One electron on the bare nuclei of C₄H₆S (SMILES CC#CSC)

The 11 nuclei of C₄H₆S are fixed by this idealized Z-matrix, in bohr and degrees:
C1
C2 C1 2.75
C3 C2 2.25 C1 180
S4 C3 3.2 C2 180
C5 S4 3.4 C3 99
H6 C1 2.05 C2 111 C5 −115
H7 C1 2.05 C2 111 H6 120
H8 C1 2.05 C2 111 H6 −120
H9 C5 2.05 S4 109 C3 180
H10 C5 2.05 S4 111 C3 −60
H11 C5 2.05 S4 111 C3 60
One nonrelativistic electron in ℝ³ has H = −½Δ − Σ Zᵢ/rᵢ in atomic units. We enclose the deepest levels of this ion, C₄H₆S⁴⁵⁺.

Bounds are rounded outwards (lower ones down, upper ones up). Percentages come from the printed numbers.

Near a nucleus Z, the other 10 attract by Φ + U₁ + U₂ + …, where the multipole Uₗ has the angular mean square (Mₗrˡ)²/(2l+1), so M₁ is the field. Its 1s level should be near e = −Z²/2 − Φ. Distances are shown rounded, but all sums use them unrounded.
S4: Φ = 6/8.2 + 6/5.45 + 6/3.2 + 6/3.4 + 3×1/9.14 + 1/4.51 + 2×1/4.56 ≈ 6.462, so e ≈ −134.462. The fields, 0.59 from C3, 0.52 from C5, 0.20 from C2, 0.089 from C1 and 6 more, combine to M₁ = 1.03; M₂ = 0.219 and M₃ = 0.090.

Cutting space into disjoint balls and their exterior, with Neumann conditions, lowers every level. For a nucleus alone in a ball of radius d, the slopes of hydrogen's regular s and p solutions at Zd give floors, in units of Z²: S (d = 0.9) has its first two levels above −0.501×256 and −0.127×256; C (d = 0.7) has no level under −0.522×36; H (d = 0.6) has no level under −2.557. In S4's ball the others attract by at most Σ Z/(distance − 0.9) ≈ 6/7.3 + 6/4.55 + 6/2.3 + 6/2.5 + 3×1/8.24 + 1/3.61 + 2×1/3.66, which rounds up to 8.4. The exterior's potential is harmonic, so it is lowest on some ball's surface. For each ball, here are that attraction, the floors under its first two levels, and the floor under the potential on its surface.
ball | others | first | second | surface
C1 | 9.8 | −28.6 | – | −18.4
C2 | 12.6 | −31.4 | – | −21.2
C3 | 14.3 | −33.1 | – | −22.9
S4 | 8.4 | −136.7 | −41.0 | −26.2
C5 | 11.6 | −30.4 | – | −20.2
H10 (the worst H) | 12.2 | −14.8 | – | −13.9
So at most one level lies under ρ = −41, set by S4's second level, and the ground energy is at least −136.7, against −1058 for the united atom. The balls tried give no ρ a full hartree above the 1s levels of C, so those aren't enclosed.

With that count, Temple's lower bound lies about σ²/(−41 − e) under the energy of a trial function with variance σ². A plain 1s has σ² ≈ M₁²/Z² + 9M₂²/2Z⁴ + 45M₃²/Z⁶. The factor 1 + Σ Uₗ(1/(lZ²) + r/((l+1)Z)), over l ≤ L, cancels those multipoles and gains about 9M₁²/4Z⁴ + 15M₂²/2Z⁶ + 525M₃²/8Z⁸.
S4: σ² ≈ 1.03²/256 + 0.219²/14564 + 0.090²/372827 ≈ 0.0041, and with every remainder bounded it is at most 0.0042, costing 0.0042/93.5 = 4.5×10⁻⁵. Polarizing gains 3.6×10⁻⁵ + 2.1×10⁻⁸ + 1.2×10⁻¹⁰, and leaves σ² ≤ 3.5×10⁻⁶, 3.3×10⁻⁸, 9.8×10⁻⁹ for L = 1, 2, 3.

Temple's and Ritz's bounds take 0.1 s of interval arithmetic. The table has the level's enclosure without polarization, its widths before rounding as L grows, and the best enclosure.
level | near | L=0 | widths at L=1, 2, 3 | best | width/Φ
1 | S4 | [−134.461614, −134.461568] | 4×10⁻⁸, 3×10⁻¹⁰, 1×10⁻¹⁰ | [−134.461604959, −134.461604958] | 2×10⁻⁸%

To more digits S4's e is in [−134.4615683, −134.4615682], so level 1 lies between 3.66×10⁻⁵ and 3.68×10⁻⁵ below it. The balls' −136.7 was 1.7% too low.